Exactly solvable pieces for the spin-3/2 Heisenberg model on the pendant-spin hyperhoneycomb lattice, J = (1, 1, 1)

Spins 3/2 sit on the infinite hyperhoneycomb lattice with one extra site hanging from every site. Its 3D cell has eight sites (A1 to A4, B1 to B4), and A2(0,1,0) is A2 shifted by (0,1,0) cells. Each cell's ten bonds form three symmetry classes:
class 1, J₁ = 1: A1–A3, A2–A4 (making dimers)
class 2, J₂ = 1: A1–A2, A1–A2(0,1,0), A3–A4(0,0,1), A3–A4(−1,0,1) (making chains)
class 3, J₃ = 1: A1–B1, A2–B3, A3–B4, A4–B2 (to the pendant sites, making dimers)
H = Σ J Sᵢ·Sⱼ counts each bond once, with ħ = 1. Bound the ground-state energy per site, e.

Decimal bounds are rounded outwards (lower ones down, upper ones up). Gaps and percentages come from the printed numbers.

Let cₖ be the mean of ⟨S·S⟩ over class k. The classes have 1/4, 1/2 and 1/2 bonds per site, so e = (1/4)c₁ + (1/2)c₂ + (1/2)c₃. An operator inequality on a small piece, averaged over its symmetry copies, constrains c₁, c₂ and c₃ in any state. Minimizing e under such constraints gives a lower bound. A piece's sites are numbered as listed, and a sum of spins shares its letter with its quantum number.

Single bonds allow −15/4 ≤ c₁, c₂, c₃ ≤ 9/4, so e ≥ −75/16, with the optimum c = (−15/4, −15/4, −15/4).

Stars.
(a) On the two-arm star {A1, A3, B1}, K = S₂+S₃ and T = S₁+K give S₁·K = (1/2)T(T+1) − (1/2)K(K+1) − 15/8, with minimum −6 at (K, T) = (3, 3/2) (next −9/2 at (2, 1/2), then −7/2 at (3, 5/2)). Its bonds 1–2 (class 1) and 1–3 (class 3) give c₁ + c₃ ≥ −6, which the last optimum's −15/2 violates.
(b) On the three-arm star {A1, A2, B1, A2(0,1,0)}, K = S₂+S₃+S₄ and T = S₁+K give S₁·K = (1/2)T(T+1) − (1/2)K(K+1) − 15/8, with minimum −33/4 at (K, T) = (9/2, 3) (next −27/4 at (7/2, 2), then −21/4 at (5/2, 1)). Its bonds 1–2, 1–4 (class 2) and 1–3 (class 3) give 2c₂ + c₃ ≥ −33/4, which the last optimum's −45/4 violates.
By (a) and (b), e = (1/4)(c₁ + c₃) + (1/4)(2c₂ + c₃) ≥ −3/2 − 33/16 = −57/16, now at c = (−9/4, −9/4, −15/4).

Trial states give upper bounds.
Put A2, A3, B1 and B2 down and A1, A4, B3 and B4 up in every cell. Then 2 of 2, 4 of 4 and 4 of 4 bonds are antiparallel, so c = (−9/4, −9/4, −9/4) and e ≤ −45/16 = −2.8125.
On each antiparallel bond, with i up and j down, now apply exp(−2iθ SˣᵢSʸⱼ), and write s = sin θ, u = cos θ. These gates commute, and a partner of spin S shortens a site's mean spin by u^(2S). Summing 2S over a site's partners gives m = 12 (A1, A2, A3, A4) and 3 (B1, B2, B3, B4). With g = uᵐ⁻¹, a gated bond's ⟨S·S⟩ is multiplied by gᵢgⱼ + s(gᵢ + gⱼ):
  c₁ = −(9/4)u²² − (9/2)su¹¹
  c₂ = −(9/4)u²² − (9/2)su¹¹
  c₃ = −(9/4)u¹³ − (9/4)su² − (9/4)su¹¹
At s = 0.1, c ≈ (−2.4403, −2.4403, −2.5434) and e ≤ −3.1019.

Each row keeps the pieces above it, except in the last column. Gaps run from the exact fractions above to the −3.1019 of the gated state, relative to its magnitude.
pieces added | inequalities kept for these pieces (the strongest for each left side) | e ≥ | gap | e ≥ from these and single bonds
single bonds | 6 | −4.6875 | 51% | −4.6875
stars | 8 | −3.5625 | 15% | −3.5625
Of the inequalities kept in all rows together, six aren't printed above, as no bound in the table needs them.

So −3.5625 ≤ e ≤ −3.1019. The gated state leaves slack 1.0163 in (a) and 0.8260 in (b). Multiplied by 1/4 and 1/4, that is 55% and 45% of the gap of 0.4606. With e ≤ −3.1019, the inequalities above force c₁ ≤ −0.407; c₂ ≤ −1.328; c₃ ≤ −0.578.